Saturation field of competing exchange on a five-coordinated tetragonal net, J = (1, 0.8, −1)

Spins 1/2 sit on an infinite five-coordinated tetragonal net. Its 3D cell has eight sites (A1 to A8), and A3(−1,−1,0) is A3 shifted by (−1,−1,0) cells. Each cell's 20 bonds form three symmetry classes:
class 1, J₁ = 1: A1–A3(−1,−1,0), A2–A6(−1,1,0), A4–A8(0,1,0), A5–A7 (making dimers)
class 2, J₂ = 0.8: A1–A2, A1–A6, A2–A3, A3–A6, A4–A5(0,0,1), A4–A7(1,1,1), A5–A8(1,0,−1), A7–A8(0,−1,−1) (making squares)
class 3, J₃ = −1: A1–A8, A1–A8(0,−1,0), A2–A5, A2–A5(−1,0,0), A3–A4, A3–A4(0,−1,0), A6–A7, A6–A7(1,0,0) (making chains)
H = Σ J Sᵢ·Sⱼ − h Σ Sᶻᵢ counts each bond once, with ħ = 1. Bound h*, the least h at which the fully polarized state is a ground state.

Bounds are rounded outwards (lower ones down, upper ones up). Gaps and percentages come from the printed bounds.

Let p₁, p₂, p₃ average the singlet projector Π = 1/4 − S·S by class, and n average ν = 1/2 − Sᶻ. A cell's energy exceeds the polarized state's by −4p₁ − 6.4 p₂ + 8p₃ + 8hn. Since 0 ≤ Πᵢⱼ ≤ νᵢ + νⱼ, and the antiferromagnetic couplings sum to 2.6 at A1, h* ≤ 2.6.

Give a magnon, or one flipped spin, the amplitudes u = −2, 6, −2, −5, 8, 0, −5, −5 on A1, A2, A3, A4, A5, A6, A7, A8, changing sign with each step along the second axis. A bond's Π is then (Δu)²/2, and by class Σ(Δu)² is 4² + 6² + 10² + 13² = 321, 2 × 2² + 2 × 8² + 2 × 10² + 2 × 13² = 674 and 2 × 2² + 2 × 3² + 2 × 5² + 2 × 7² = 174. So h* ≥ (321 + 0.8 × 674 − 174)/(2 × 183) = 3431/1830 > 1.874.

Each of these optimized states lies below the polarized one for h under its entry, by interval arithmetic.
state | h* ≥
one magnon, with Bloch phases (0°, 115°, 180°) per cell | 1.998
24 unentangled spins, repeated by (1,0,0) (0,2,−1) (0,1,1), with n = 0.06 | 1.864
two 12-site clusters, repeated by (1,0,0) (0,2,−1) (0,1,1), with n = 0.09 | 1.867
two 12-site clusters joined by four 4-site gates, repeated by (1,0,0) (0,2,−1) (0,1,1), with n = 0.11 | 1.870
A search for compact bound states of two, three or four magnons found none that beats one magnon.

Spread the coefficients of −4p₁ − 6.4 p₂ + 8p₃ + 8hn over a cluster to make an operator W, perhaps with added terms whose weights cancel over equivalent places. If W ≥ 0, then summing its symmetry copies shows that no state lies below the polarized one, so h* ≤ h. Here are six of 50 clusters tried with tuned weights, each the best trade-off of bound and simplicity in its size range, except V, picked as a weaker contrast:
I, a class-1 bond with two of its eight neighbours and two further sites: A1, A3(−1,−1,0), A8(0,−1,0), A4(−1,−1,0), A7(0,0,1), A5(−1,−1,1)
II, a class-2 square with four of its twelve neighbours: A1, A2, A3, A6, A5, A7, A8, A4(0,−1,0)
III, a class-2 square with five of its twelve neighbours: A1, A2, A3, A6, A4(0,−1,0), A8, A5, A7, A4
IV, a class-2 square with eight of its twelve neighbours: A1, A2, A3, A6, A5, A7, A8, A4(0,−1,0), A4, A5(−1,0,0), A7(1,0,0), A8(0,−1,0)
V, a class-1 bond with six of its eight neighbours and four further sites: A1, A3(−1,−1,0), A8(0,−1,0), A4(−1,−1,0), A2, A6(−1,−1,0), A6, A2(−1,−1,0), A7(0,0,1), A5(−1,−1,1), A3, A1(−1,−1,0)
VI, a class-1 bond with its eight neighbours and four further sites: A1, A3(−1,−1,0), A8(0,−1,0), A4(−1,−1,0), A2, A6(−1,−1,0), A6, A2(−1,−1,0), A8, A4(−1,−2,0), A3, A1(−1,−1,0), A4(0,−1,0), A8(−1,−1,0)
The table has the best h at which a search by Newton's method certified each, to 0.001, with the number of free weights in brackets.
cluster | sites | equal weights | tuned weights | added pair terms | added three-site terms | gap relative to 1.998 | seconds
I | 6 | 2.350 | 2.167 (3) | 2.102 (7) | 2.087 (11) | 4.5% | 2
II | 8 | 2.487 | 2.081 (1) | none free | none free | 4.2% | 1
III | 9 | 2.790 | 2.080 (16) | 2.075 (58) | not run | 3.9% | 2
IV | 12 | 3.562 | 2.078 (3) | 2.072 (5) | not run | 3.7% | 9
V | 12 | 5.108 | 2.167 (10) | 2.090 (26) | not run | 4.6% | 25
VI | 14 | 2.987 | 2.167 (12) | 2.076 (38) | not run | 3.9% | 56

At h = 2.08, number the sites of IV from 1 to 12 and share out these weights evenly:
Π, class 1, total −4: −4 over 5–6, 7–8
Π, class 2, total −6.4: −6.4 over 1–2, 1–4, 2–3, 3–4
Π, class 3, total 8: 7.88 over 1–7, 2–5, 3–8, 4–6; 0.12 over 1–12, 2–10, 3–9, 4–11
ν, total 16.64: 10.5 over 1, 2, 3, 4; 6.16 over 5, 6, 7, 8; −0.02 over 9, 10, 11, 12
With 1 to 6 flipped spins, W's lowest levels are 0.0038, 0.0026, 0.0036, 0.0065, 0.011, 0.018, and no other sector of flipped spins goes below the least of them. Interval Cholesky factorization proves W ≥ 0.0026 outside the polarized state, where it vanishes, so h* ≤ 2.08. The table's 2.078 comes from a separate certificate at that h, with the weights tuned to seven decimals.

The best upper bound is the table's entry for IV with added pair terms, whose certificate isn't printed. So 1.998 ≤ h* ≤ 2.072. Cluster IV closes 88% of the distance from 2.6 to 1.998. No state tried beats the single magnon's 1.998, but the bounds leave room for one.